A band-filling lower bound for the infinite-U Hubbard model on the diamond lattice at n = 2/3

Spin-½ electrons move on an infinite three-dimensional lattice with sites A and B in each cell, and the operators c are projected so that no site is doubly occupied. Each cell's bonds, with the far end's cell offset in brackets, are A–B, B–A(1,0,0), B–A(0,1,0), B–A(0,0,1). Each site has four bonds.

  H = −Σ_bonds t T_ij,

with T_ij = Σ_σ (c†_iσ c_jσ + h.c.) and n_i = n_i↑ + n_i↓. Here t = 1. There are n = 2/3 electrons per site, or 4/3 per cell, and e is the ground-state energy per site. How well does Pauli's principle for the projected operators bound e?

Bounds are rounded outwards (lower ones down, upper ones up), and a tiny safety margin can shift even round values. Gaps and percentages come from the printed numbers.

All sites are equivalent, so a ground state averaged over lattice symmetries and spin rotations has ⟨n_iσ⟩ = 1/3. The projected operators obey {c_iσ, c†_jσ} = δ_ij (1 − n_i,−σ), so a level ε of the hopping matrix holds at most 2/3 of an electron of each spin. For any μ,
  e ≥ (2/3)μ + 2 avg f(ε), with f = min(0, τ) and τ = (2/3)(ε − μ),
where avg is the mean over the levels.

At wave vector k the levels solve ε² − 4 − 2 cos k₁ − 2 cos k₂ − 2 cos k₃ − 2 cos(k₁ − k₃) − 2 cos(k₁ − k₂) − 2 cos(k₂ − k₃) = 0. Let w sum the products of t over the walks of j steps from A to each site. By j:
    1: 1 on B(−1,0,0), B(0,−1,0), B(0,0,−1), B. Σw² = 4.
    2: 4 on A; 1 on A(−1,0,0), A(−1,0,1), A(−1,1,0), A(0,−1,0), A(0,−1,1), A(0,0,−1), A(0,0,1), A(0,1,−1), A(0,1,0), A(1,−1,0), A(1,0,−1), A(1,0,0). Σw² = 28.
    3: 7 on 4 sites; 2 on 12 sites; 1 on 12 sites. Σw² = 256.
    4: 28 on A; 12 on 12 sites; 4 on 6 sites; 2 on 24 sites; 1 on 12 sites. Σw² = 2716.
    5: 64 on 4 sites; 30 on 12 sites; 17 on 12 sites; 6 on 16 sites; 3 on 24 sites; 2 on 12 sites; 1 on 12 sites. Σw² = 31504.
    6: 256 on A; 141 on 12 sites; 72 on 6 sites; 42 on 24 sites; 24 on 12 sites; 9 on 24 sites; 6 on 8 sites; 3 on 48 sites; 1 on 12 sites. Σw² = 387136.
The moment M_j = avg ε^j is (−1)^j w at the start, and M_2j = Σw². So M_2 = 4, M_4 = 28, M_6 = 256 and M_8 = 2716, and odd ones vanish.

A site's |t| add up to 4, so x = ε/4 lies in [−1, 1], and any polynomial p(x) ≤ f there gives a bound. It suffices that p ≤ 0 and p ≤ τ, which exact root isolation confirms. The mean of x^j is M_j/4^j, shown rounded where it is long.
  μ = 0: τ = (2/3)ε, p = −1.334x² + 1.333x − 0.334, and 0 + 2(−0.334 − 1.334 × 0.25) gives e ≥ −1.3350.
  μ = 0: τ = (2/3)ε, p = 0.75x⁴ − 1.821x² + 1.333x − 0.263, and 0 + 2(−0.263 − 1.821 × 0.25 + 0.75 × 0.10938) gives e ≥ −1.2725.
  μ = 0: τ = (2/3)ε, p = −1.593x⁶ + 2.834x⁴ − 2.519x² + 1.333x − 0.199, and 0 + 2(−0.199 − 2.519 × 0.25 + 2.834 × 0.10938 − 1.593 × 0.0625) gives e ≥ −1.2367.
For the last, with each entry rounded from its exact value:
ε | τ | f | p
−4 | −2.667 | −2.667 | −2.810
−3 | −2.000 | −2.000 | −2.003
−2 | −1.333 | −1.333 | −1.343
−1 | −0.667 | −0.667 | −0.679
0 | 0 | 0 | −0.199
1 | 0.667 | 0 | −0.013
2 | 1.333 | 0 | −0.010
3 | 2.000 | 0 | −0.003
4 | 2.667 | 0 | −0.144

Upper bounds come from trial states. Uncorrelated sites, filled at random, have energy 0. A Fermi sea with one fixed spin direction on each site (a net spin of 0.33 per site) gives e ≤ −0.7570. Separate rods holding 3/4 of the bonds, in matrix-product states of bond dimension 50, give e ≤ −0.6714. A gap is the distance from a lower bound to −0.7570, relative to the energy 0.7570 gained over the uncorrelated sites.

Higher degrees use longer walks:
highest degree allowed | μ | lower bound | gap | seconds
2 | 0 | −1.3350 | 76% | 0.1
4 | 0 | −1.2725 | 68% | <0.1
6 | 0 | −1.2367 | 63% | 0.1
8 | 0 | −1.2232 | 62% | 0.1
12 | 0 | −1.2104 | 60% | 0.2
16 | 0 | −1.2055 | 59% | 0.2
24 | 0 | −1.2020 | 59% | 0.4

Without the projection, the degree-24 bound on the free band is −1.5260, a gap of 102%. The table's last row closes 42% of that.

Anderson's bound instead spreads one cell of H − μN over equivalent terms of an operator h on the sites A000 B000 A001 B001 A010 A100, numbered from 1, and takes its lowest level over all particle numbers. Sites are named by position, so B100 is site B of cell (1,0,0). The best weights, at μ = 1.32, round to
  h = −3(T_12 + T_25 + T_26)/3 − T_23 − 0.67(n_1 + n_5 + n_6)/3 − 1.75 n_2 − 0.22 n_3.
With 0, 1, 2, … electrons the lowest levels are about 0.00, −3.13, −3.775, −3.795, −3.795, −3.795, −2.64. The proved minimum gives e ≥ [−3.7947 + 1.32 × 4/3]/2 ≥ −1.0174. A separate certificate, not shown, has less rounded coefficients, and its own minimum over all particle numbers gives −1.0172.
Below, n varies, and new upper bounds are from mean-field states.
n | no projection | degree 24 | cluster | upper bound
1/8 | −0.4191 | −0.4157 | −0.5001 | −0.3720
1/4 | −0.7513 | −0.7303 | −0.8944 | −0.6265
1/2 | −1.2650 | −1.1445 | −1.1690 | −0.8988
2/3 | −1.5260 | −1.2020 | −1.0172 | −0.7570
3/4 | −1.6306 | −1.0521 | −0.8716 | −0.6265
7/8 | −1.7491 | −0.6547 | −0.5001 | −0.3720
The cluster beats the degree-24 bound at n = 2/3, 3/4 and 7/8.

Result: −1.0172 ≤ e ≤ −0.7570, a gap of 34%. The lower bound comes from the separate certificate for the cluster.